The mixture A₄B₃ in a two-dimensional trap, with Coulomb forces

Four bosons A of mass 1 and three bosons B of mass 2 move in ℝ², each with p²/2m + ½mx² (ħ = ω = 1). A pair at distance r has V = 0.4/r for AA, V = 0.2/r for AB and V = 0.1/r for BB. E is the ground-state energy.

Bounds, including those on the pairs' levels, are rounded outwards (lower ones down, upper ones up). The gap and its percentage come from the printed numbers.

The total mass is 4 + 6 = 10. Post's identity makes H − 1 a sum of pair terms ½wp² + ½kr² + V, with k = mm′/10 and w = (m + m′)²/(10mm′). Bazley's projection certifies their levels.
pair | number | k | w | √(wk) | first order | level ≥
AA | 6 | 1/10 | 2/5 | 0.2000 | 0.2000 + 0.5013 | 0.5439
AB | 12 | 1/5 | 9/20 | 0.3000 | 0.3000 + 0.2894 | 0.5408
BB | 3 | 2/5 | 2/5 | 0.4000 | 0.4000 + 0.1772 | 0.5614
So E ≥ 1 + 6 × 0.5439 + 12 × 0.5408 + 3 × 0.5614 = 12.4372.

The internal kinetic energy of A₄ and B₃ can be reshared, since any normalized mix of pᵢ − P/N, pⱼ − P′/N′ and two species' relative momentum is conjugate to r, with P and P′ their total momenta. A share s from N bosons of total mass M gives like pairs w = 4s/M, and n unlike pairs √w = Σ√(s(N − 1)²/Mn) + √((M + M′)²/10MM′n). A gives 0.4 (was 2/5) to AA and 0.6 (was 3/5) to AB; B gives 0.36 (was 2/5) to AB and 0.64 (was 3/5) to BB (0.53 s to optimize).
pair | w, rounded down | √(wk) | first order | level ≥
AA | 0.4 × 1 ≥ 0.40000 | 0.2000 | 0.2000 + 0.5013 | 0.5439
AB | [√(0.6 × 3/16) + √(0.36 × 1/18) + √(5/144)]² ≥ 0.43979 | 0.2966 | 0.2966 + 0.2911 | 0.5382
BB | 0.64 × 2/3 ≥ 0.42666 | 0.4131 | 0.4131 + 0.1744 | 0.5726
Now E ≥ 1 + 6 × 0.5439 + 12 × 0.5382 + 3 × 0.5726 = 12.4396.

From above take exp(−½Σar²), with a = 0.03 for AA, 0.14 for AB and 0.33 for BB. A pair has ⟨r²⟩ = R and ⟨1/r⟩ = √(π/R), where R is its resistance in a network of conductances a. Modes within A have stiffness 4 × 0.03 + 3 × 0.14 = 0.54 and within B have stiffness 4 × 0.14 + 3 × 0.33 = 1.55. Energies are rounded up.
pair | R | (1/2)a(1/m + 1/m′) | (1/2)kR | ⟨V⟩ | all such pairs
AA | 2/0.54 ≈ 3.704 | 0.0300 | 0.1852 | 0.3684 | 3.5016
AB | (3/4)/0.54 + (2/3)/1.55 + 1/1.680 ≈ 2.4142 | 0.1050 | 0.2415 | 0.2282 | 6.8964
BB | 2/1.55 ≈ 1.2903 | 0.1650 | 0.2581 | 0.1561 | 1.7376
With the centre of mass, E ≤ 13.1356.

So 12.4396 ≤ E ≤ 13.1356. The gap 0.6960 is 13% of the trial state's Σ|⟨V⟩| = 5.42, and resharing gained little. Gaussians of the unrounded widths overshoot the reshared levels by totals of 0.3822 for AA, 0.2710 for AB and 0.0208 for BB, leaving 0.0220 for the trial state's extra kinetic energy and rounding.

Scaling every V gives:
V for AB | A's share to AB | Post | reshared | upper
0.04/r | 0.65 | 8.310 | 8.314 | 8.360
0.8/r | 0.58 | 22.625 | 22.626 | 26.662